Four electrons on a ring with a lattice of two wells

Four electrons (ħ = m = 1) move in the continuum on a ring of circumference 8, with −4 ≤ x ≤ 4, in the potential v(x) = −cos(πx/2). They have the softened Coulomb repulsion w(r) = 2/√(r² + 1) along the chord r = (8/π)|sin(πΔx/8)|. E is the lowest singlet without flux. What does a flux Φ of half a quantum do?

Bounds, including those on w and one-electron levels, are rounded outwards (lower ones down, upper ones up). Gaps come from the printed numbers.

The lowest one-electron levels are:
Φ | orbital | free wavenumber | energy to first order in v | certified at least
0 | 1 | 0 | 0 + 0 | −0.330
0 | 2, 3 | ±(1/4)π | 0.308 + 0 ± 0.500 | −0.275, 0.686
0 | 4, 5 | ±(1/2)π | 1.234 + 0 ± 0 | 1.166, 1.494
0 | 6, 7 | ±(3/4)π | 2.776 + 0 ± 0 | 2.807, 2.846
½ | 1, 2 | ±(1/8)π | 0.077 + 0 ± 0 | −0.304, −0.304
½ | 3, 4 | ±(3/8)π | 0.694 + 0 ± 0 | 0.852, 0.852
Dropping w gives E ≥ −2 × 0.330 − 2 × 0.275 = −1.210, and w ≥ w(8/π) ≥ 0.731 for each of six pairs raises that to 3.176.

A preliminary trial state gives E ≤ 5.13. Bazley's inequality w ≥ P[P(w + c)⁻¹P]⁻¹P − c holds for any projection P and shift c > 0. If P keeps the orbital products with energy under the cutoff 5.13 + 6c, all others stay at or above 5.13, and a finite matrix gives the bound. Projected singly, the pairs in the orbitals (1,1,2,2), even or odd under exchange, would trade means for harmonic means:
pair | number | ⟨w⟩ | 1/⟨1/(w + 0.1)⟩ − 0.1
(1,1) even | 1 | 1.197 | 1.042
(1,2) odd | 3 | 1.207 − 0.428 ≈ 0.779 | 0.773
(1,2) even | 1 | 1.207 + 0.428 ≈ 1.635 | 1.565
(2,2) even | 1 | 1.219 | 1.049
First order is about −1.210 + 1.197 + 3 × 0.779 + 1.635 + 1.219 ≈ 5.178. The cutoff 5.73 keeps 148 singlets and gives 5.123. The best trial state's main configurations in the first eight orbitals have these uncertified weights.
orbitals | energy | in that matrix's lowest state | in the best trial state
(1,1,2,2) | −2 × 0.330 − 2 × 0.275 = −1.210 | 0.9794 | 0.9786
(1,2,3,4) | −0.330 − 0.275 + 0.686 + 1.166 = 1.247 | 0.0071 | 0.0072
(2,2,3,3) | −2 × 0.275 + 2 × 0.686 = 0.822 | 0.0037 | 0.0037
(1,2,2,5) | −0.330 − 2 × 0.275 + 1.494 = 0.614 | 0.0031 | 0.0033
(1,1,2,6) | −2 × 0.330 − 0.275 + 2.807 = 1.872 | 0.0020 | 0.0021
(1,1,4,4) | −2 × 0.330 + 2 × 1.166 = 1.672 | 0.0017 | 0.0017
(2,2,4,4) | −2 × 0.275 + 2 × 1.166 = 1.782 | 0.0008 | 0.0009
all others | – | 0.0022 | 0.0025

Rayleigh–Ritz gives upper bounds, and gaps are relative to w's effect, 6.34.
c | cutoff | states | lower | upper | gap | time
0.1 | 5.73 | 148 | 5.1234 | 5.1271 | 0.058% | 0.10 s
0.7 | 9.33 | 386 | 5.12578 | 5.12647 | 0.011% | 0.21 s
2 | 17.13 | 1270 | 5.126305 | 5.126350 | 0.00071% | 1.8 s
At the fixed cutoff 9.33, c = 0.035 gives 5.12545, c = 0.35 gives 5.12564, c = 0.7 gives 5.12578 and c = 0.77 gives only the omitted states' 9.33 − 6 × 0.77 = 4.71. Altogether 5.126305 ≤ E ≤ 5.126350.

The same method encloses the other states.
state | bound without w | main orbitals and weight | lower | upper | minus E
lowest triplet at Φ = 0 | −0.249 | (1,1,2,3), 88% | 5.926114 | 5.926211 | [0.799764, 0.799906]
lowest quintet at Φ = 0 | 1.247 | (1,2,3,4), 99% | 7.053936 | 7.053949 | [1.927586, 1.927644]
lowest singlet at Φ = ½ | −1.216 | degenerate | 5.114659 | 5.114701 | [−0.011691, −0.011604]
lowest triplet at Φ = ½ | −0.060 | degenerate | 6.01928 | 6.01939 | [0.892930, 0.893085]
lowest quintet at Φ = ½ | 1.096 | degenerate | 6.893995 | 6.894007 | [1.767645, 1.767702]
The flux lowers the ground state by between 0.011604 and 0.011691. The ground state is a singlet at both fluxes.

Other repulsions give:
w | ground state at Φ = 0 | at Φ = ½ | shift
0.2/√(r² + 1) | singlet [−0.57024, −0.57022] | singlet [−0.57768, −0.57767] | [−0.00746, −0.00743]
0.5/√(r² + 1) | singlet [0.38520, 0.38522] | singlet [0.37726, 0.37729] | [−0.00796, −0.00791]
1/√(r² + 1) | singlet [1.97228, 1.97242] | singlet [1.96336, 1.96349] | [−0.00906, −0.00879]
3/√(r² + 1) | singlet [8.25136, 8.25157] | singlet [8.23584, 8.23610] | [−0.01573, −0.01526]